The Neumann gap of a polyomino of 21 squares

· A · · · · ·
· B · · · · ·
C D · E · F ·
G H I J K L M
N O P Q R S T
U · · · · · ·

With ∂ψ/∂n = 0 on the boundary of these 21 unit squares, the continuum −∇² has λ₁ = 0. Bound λ₂. Where is its eigenfunction steepest?

Bounds are rounded outwards (lower ones down, upper ones up). Widths come from the printed bounds.

Let m be the mean of ψ on a square. Over adjacent pairs, Σ(m − m′)² ≤ ∫|∇ψ|², and the variance within the squares is at most ∫|∇ψ|²/π². Adding the variances between and within them gives 1/λ₂ ≤ 1/a + 1/π², where a is the gap of the squares' graph Laplacian.

Dropping CG, GN, HO, JQ, KR, LS and MT leaves a tree. Join every pair of squares by its path. By Cauchy–Schwarz, 21/a is at most the largest total length of the paths through one link.

link | smaller side | sizes | each side's summed distances to it | total length
IP | NOPQRSTU | 8, 13 | 16, 31 | 8×13 + 13×16 + 8×31 = 560
IJ | EFJKLM | 6, 15 | 10, 39 | 6×15 + 15×10 + 6×39 = 474
HI | ABCDGH | 6, 15 | 9, 40 | 6×15 + 15×9 + 6×40 = 465
JK | FKLM | 4, 17 | 5, 55 | 4×17 + 17×5 + 4×55 = 373
PQ | QRST | 4, 17 | 6, 50 | 4×17 + 17×6 + 4×50 = 370
DH | ABCD | 4, 17 | 4, 56 | 4×17 + 17×4 + 4×56 = 360
QR | RST | 3, 18 | 3, 67 | 3×18 + 18×3 + 3×67 = 309
KL | FLM | 3, 18 | 2, 72 | 3×18 + 18×2 + 3×72 = 306
OP | NOU | 3, 18 | 3, 54 | 3×18 + 18×3 + 3×54 = 270
RS | ST | 2, 19 | 1, 85 | 2×19 + 19×1 + 2×85 = 227
BD | AB | 2, 19 | 1, 74 | 2×19 + 19×1 + 2×74 = 205
NO | NU | 2, 19 | 1, 72 | 2×19 + 19×1 + 2×72 = 201
ST | T | 1, 20 | 0, 104 | 20 + 104 = 124
AB | A | 1, 20 | 0, 93 | 20 + 93 = 113
FL | F | 1, 20 | 0, 91 | 20 + 91 = 111
LM | M | 1, 20 | 0, 91 | 20 + 91 = 111
NU | U | 1, 20 | 0, 91 | 20 + 91 = 111
CD | C | 1, 20 | 0, 76 | 20 + 76 = 96
EJ | E | 1, 20 | 0, 63 | 20 + 63 = 83
GH | G | 1, 20 | 0, 63 | 20 + 63 = 83

So a ≥ 3/80 and λ₂ ≥ 0.0373. The full Laplacian has the diagonal (1, 2, 2, 3, 1, 1, 3, 4, 3, 4, 3, 4, 2, 3, 3, 3, 3, 3, 3, 2, 1). With 0.11 taken off it, the pivots are 0.890, 0.766, 1.89, 1.06, 0.890, 0.890, 2.10, 1.87, 2.35, 2.34, 2.46, 2.36, 1.47, 2.06, 1.13, 0.567, −1.38, 4.42, 2.23, 0.529, 0.0081. Only Q's is negative, so a > 0.11 and λ₂ ≥ 0.108. From above, try a bilinear ψ with these corner values:

  ·  23  23   ·   ·   ·   ·   ·
  ·  22  22   ·   ·   ·   ·   ·
 16  17  18  −6  −5 −20 −19   ·
 15  14  10  −3  −8 −17 −20 −21
 14  12   6  −1  −9 −15 −20 −21
 13  12   6  −1  −9 −15 −19 −21
 13  14   ·   ·   ·   ·   ·   ·

Summed from A to U, ∫|∇ψ|² = (6 + 124 + 28 + 220 + 60 + 28 + 28 + 208 + 642 + 264 + 348 + 106 + 6 + 16 + 216 + 294 + 384 + 216 + 124 + 16 + 10)/6 = 1672/3, ∫ψ² = (18228 + 14104 + 8662 + 7936 + 1110 + 13006 + 6820 + 4072 + 636 + 1122 + 5574 + 11716 + 15132 + 5860 + 3024 + 372 + 1092 + 5292 + 10774 + 14770 + 6088)/36 = 77695/18 and ∫ψ = 2. Without its mean, ψ gives λ₂ ≤ 0.130. On triangles of diameter h, Crouzeix–Raviart elements with Liu's correction, and conforming linear ones, give these lower and upper bounds:

h | edges | lower | upper | width/upper | time
1 | 141 | 0.113 | 0.131 | 14% | 10 ms
1/2 | 534 | 0.1184 | 0.1249 | 5.2% | 20 ms
1/4 | 2076 | 0.1203 | 0.1229 | 2.1% | 50 ms
1/8 | 8184 | 0.12108 | 0.12209 | 0.83% | 0.4 s (also bounding λ₃ to λ₆)

As the last mesh also gives λ₃ ≥ 0.347, the level is simple. An accurate trial state spends these percentages of its kinetic energy in each square, uncertified:

 ·  1  ·  ·  ·  ·  ·
 ·  3  ·  ·  ·  ·  ·
 1  7  ·  1  ·  1  ·
 1  8 16 10 10  3 <1
 1  6 10 10  7  3  1
<1  ·  ·  ·  ·  ·  ·

I, P and Q take 36% of it, on 14% of the area.